How many bosons? The ground state of the Bose–Hubbard model on an open chain of three sites

The bonds ⟨ij⟩ are 1–2, 2–3. Any number N of bosons have H = −Σ t(bᵢ†bⱼ + bⱼ†bᵢ) + Σ U nᵢ(nᵢ − 1)/2 − μN. Enclose the lowest eigenvalue E₀ for
  (a) t = 1; U = 16; μ = −1
  (b) t = 1; U = 8; μ = 5

Bounds are rounded outwards (lower ones down, upper ones up). Percentages come from the rounded numbers as printed.

(a) For positive ψ and no positive off-diagonal element, the least ratio Hψ/ψ is a lower bound (Barta). For one boson, the hopping maps (5, 7, 5) to (−7, −10, −7), so it gives each boson at least −10/7. The energy is thus at least −(3/7)N plus 16 times the number of pairs that share a site when the bosons are spread evenly. For N = 0, 1, 2, … that is 0, −3/7, −6/7, −9/7, 100/7, 209/7, 318/7, and this convex bound rises from there. Within each sector below, H is written without −μN, and E(N) is its lowest level.

Take N = 3. Use the symmetric wavefunction ψ of the N positions, labelled by the sites' occupations. A hop from a site with n bosons then carries a factor n. No off-diagonal element is positive, so by Perron–Frobenius some ground state is nonnegative and has every symmetry. Up to the site permutation (1 3), the amplitudes (with their weights) are ψ₁ on 300 (2), ψ₂ on 210 (6), ψ₃ on 201 (6), ψ₄ on 120 (6), ψ₅ on 111 (6), ψ₆ on 030 (1). The weight w counts the configurations that share an amplitude, times N!/Π nᵢ!. H is symmetric for the squared norm Σ wψ², and ⟨H⟩ = Σ wψ(Hψ)/Σ wψ². On the amplitudes, H acts as
  (Hψ)₁ = 48ψ₁ − 3ψ₂
  (Hψ)₂ = −ψ₁ + 16ψ₂ − ψ₃ − 2ψ₄
  (Hψ)₃ = −ψ₂ + 16ψ₃ − 2ψ₅
  (Hψ)₄ = −2ψ₂ + 16ψ₄ − 2ψ₅ − ψ₆
  (Hψ)₅ = −2ψ₃ − 2ψ₄
  (Hψ)₆ = −6ψ₄ + 48ψ₆
ψ = (1, 1, 5, 5, 39, 1) gives Hψ = (45, 0, 1, −1, −20, 18), with ratios of about 45, 0, 0.2, −0.2, −0.51, 18. The least gives E(3) ≥ −20/39 ≥ −0.5129, and ⟨H⟩ = (90 + 30 − 30 − 4680 + 18)/(2 + 6 + 150 + 150 + 9126 + 1) = −1524/3145 ≤ −0.4845. With μ that is [2.4871, 2.5155].

Take N = 2. The amplitudes (with their weights) are ψ₁ on 200 (2), ψ₂ on 110 (4), ψ₃ on 101 (2), ψ₄ on 020 (1). Now
  (Hψ)₁ = 16ψ₁ − 2ψ₂
  (Hψ)₂ = −ψ₁ − ψ₃ − ψ₄
  (Hψ)₃ = −2ψ₂
  (Hψ)₄ = −4ψ₂ + 16ψ₄
ψ = (3, 25, 31, 6) gives Hψ = (−2, −40, −50, −4), with ratios of about −0.67, −1.6, −1.61, −0.67. The least gives E(2) ≥ −50/31 ≥ −1.6130, and ⟨H⟩ = (−12 − 4000 − 3100 − 24)/(18 + 2500 + 1922 + 36) = −1784/1119 ≤ −1.5942. With μ that is [0.3870, 0.4058].

Take N = 1. The amplitudes (with their weights) are ψ₁ on 100 (2), ψ₂ on 010 (1). Now
  (Hψ)₁ = −ψ₂
  (Hψ)₂ = −2ψ₁
ψ = (12, 17) gives Hψ = (−17, −24), with ratios of about −1.42, −1.41. The least gives E(1) ≥ −17/12 ≥ −1.4167, and ⟨H⟩ = (−408 − 408)/(288 + 289) = −816/577 ≤ −1.4142. With μ that is [−0.4167, −0.4142].

Every untreated N is above −0.4142 by the first list. Comparing the intervals, the ground state has N = 1.

Hence −0.4167 ≤ E₀ ≤ −0.4142, a gap of 0.60% of the trial energy's depth below the vacuum (at 0). Numerically (uncertified) E₀ ≈ −0.41421, so the lower bound has over 99% of the slack.

(b) For one boson, the hopping maps (5, 7, 5) to (−7, −10, −7), so it gives each boson at least −10/7. The energy is thus at least −(45/7)N plus 8 times the number of pairs that share a site when the bosons are spread evenly. For N = 0, 1, 2, … that is 0, −45/7, −90/7, −135/7, −124/7, −113/7, −102/7, and this convex bound rises from there.

Take N = 3. Up to the site permutation (1 3), the amplitudes (with their weights) are ψ₁ on 300 (2), ψ₂ on 210 (6), ψ₃ on 201 (6), ψ₄ on 120 (6), ψ₅ on 111 (6), ψ₆ on 030 (1). Now
  (Hψ)₁ = 24ψ₁ − 3ψ₂
  (Hψ)₂ = −ψ₁ + 8ψ₂ − ψ₃ − 2ψ₄
  (Hψ)₃ = −ψ₂ + 8ψ₃ − 2ψ₅
  (Hψ)₄ = −2ψ₂ + 8ψ₄ − 2ψ₅ − ψ₆
  (Hψ)₅ = −2ψ₃ − 2ψ₄
  (Hψ)₆ = −6ψ₄ + 24ψ₆
ψ = (1, 3, 7, 8, 30, 2) gives Hψ = (15, 0, −7, −4, −30, 0), with ratios 15, 0, −1, −0.5, −1, 0. The least gives E(3) ≥ −1, and ⟨H⟩ = (30 − 294 − 192 − 5400)/(2 + 54 + 294 + 384 + 5400 + 4) = −976/1023 ≤ −0.9540. With μ that is [−16, −15.9540].

Take N = 4. The amplitudes (with their weights) are ψ₁ on 400 (2), ψ₂ on 310 (8), ψ₃ on 301 (8), ψ₄ on 220 (12), ψ₅ on 211 (24), ψ₆ on 202 (6), ψ₇ on 130 (8), ψ₈ on 121 (12), ψ₉ on 040 (1). Now
  (Hψ)₁ = 48ψ₁ − 4ψ₂
  (Hψ)₂ = −ψ₁ + 24ψ₂ − ψ₃ − 3ψ₄
  (Hψ)₃ = −ψ₂ + 24ψ₃ − 3ψ₅
  (Hψ)₄ = −2ψ₂ + 16ψ₄ − 2ψ₅ − 2ψ₇
  (Hψ)₅ = −ψ₃ − ψ₄ + 8ψ₅ − ψ₆ − 2ψ₈
  (Hψ)₆ = −4ψ₅ + 16ψ₆
  (Hψ)₇ = −3ψ₄ + 24ψ₇ − 3ψ₈ − ψ₉
  (Hψ)₈ = −4ψ₅ − 2ψ₇ + 8ψ₈
  (Hψ)₉ = −8ψ₇ + 48ψ₉
ψ = (1, 2, 5, 7, 28, 10, 7, 37, 2) gives Hψ = (40, 21, 34, 38, 128, 48, 34, 170, 40), with ratios of about 40, 10.5, 6.8, 5.43, 4.57, 4.8, 4.86, 4.59, 20. The least gives E(4) ≥ 32/7 ≥ 4.5714, and ⟨H⟩ = (80 + 336 + 1360 + 3192 + 86016 + 2880 + 1904 + 75480 + 80)/(2 + 32 + 200 + 588 + 18816 + 600 + 392 + 16428 + 4) ≤ 4.6228. With μ that is [−15.4286, −15.3772].

Take N = 5. The amplitudes (with their weights) are ψ₁ on 500 (2), ψ₂ on 410 (10), ψ₃ on 401 (10), ψ₄ on 320 (20), ψ₅ on 311 (40), ψ₆ on 302 (20), ψ₇ on 230 (20), ψ₈ on 221 (60), ψ₉ on 212 (30), ψ₁₀ on 140 (10), ψ₁₁ on 131 (20), ψ₁₂ on 050 (1). Now
  (Hψ)₁ = 80ψ₁ − 5ψ₂
  (Hψ)₂ = −ψ₁ + 48ψ₂ − ψ₃ − 4ψ₄
  (Hψ)₃ = −ψ₂ + 48ψ₃ − 4ψ₅
  (Hψ)₄ = −2ψ₂ + 32ψ₄ − 2ψ₅ − 3ψ₇
  (Hψ)₅ = −ψ₃ − ψ₄ + 24ψ₅ − ψ₆ − 3ψ₈
  (Hψ)₆ = −2ψ₅ + 32ψ₆ − 3ψ₉
  (Hψ)₇ = −3ψ₄ + 32ψ₇ − 3ψ₈ − 2ψ₁₀
  (Hψ)₈ = −2ψ₅ − ψ₇ + 16ψ₈ − 2ψ₉ − 2ψ₁₁
  (Hψ)₉ = −2ψ₆ − 4ψ₈ + 16ψ₉
  (Hψ)₁₀ = −4ψ₇ + 48ψ₁₀ − 4ψ₁₁ − ψ₁₂
  (Hψ)₁₁ = −6ψ₈ − 2ψ₁₀ + 24ψ₁₁
  (Hψ)₁₂ = −10ψ₁₀ + 80ψ₁₂
ψ = (1, 1, 1, 2, 8, 6, 5, 29, 32, 3, 15, 1) gives Hψ = (75, 38, 15, 31, 96, 80, 61, 349, 384, 63, 180, 50), with ratios of about 75, 38, 15, 15.5, 12, 13.33, 12.2, 12.03, 12, 21, 12, 50. The least gives E(5) ≥ 12, and ⟨H⟩ = (150 + 380 + 150 + 1240 + 30720 + 9600 + 6100 + 607260 + 368640 + 1890 + 54000 + 50)/(2 + 10 + 10 + 80 + 2560 + 720 + 500 + 50460 + 30720 + 90 + 4500 + 1) ≤ 12.0485. With μ that is [−13, −12.9515].

Every untreated N is above −15.9540 by the first list. Comparing the intervals, the ground state has N = 3.

Hence −16 ≤ E₀ ≤ −15.9540, a gap of 0.29% of the trial energy's depth below the vacuum (at 0). Numerically E₀ ≈ −15.9612, so the lower bound has 84% of the slack.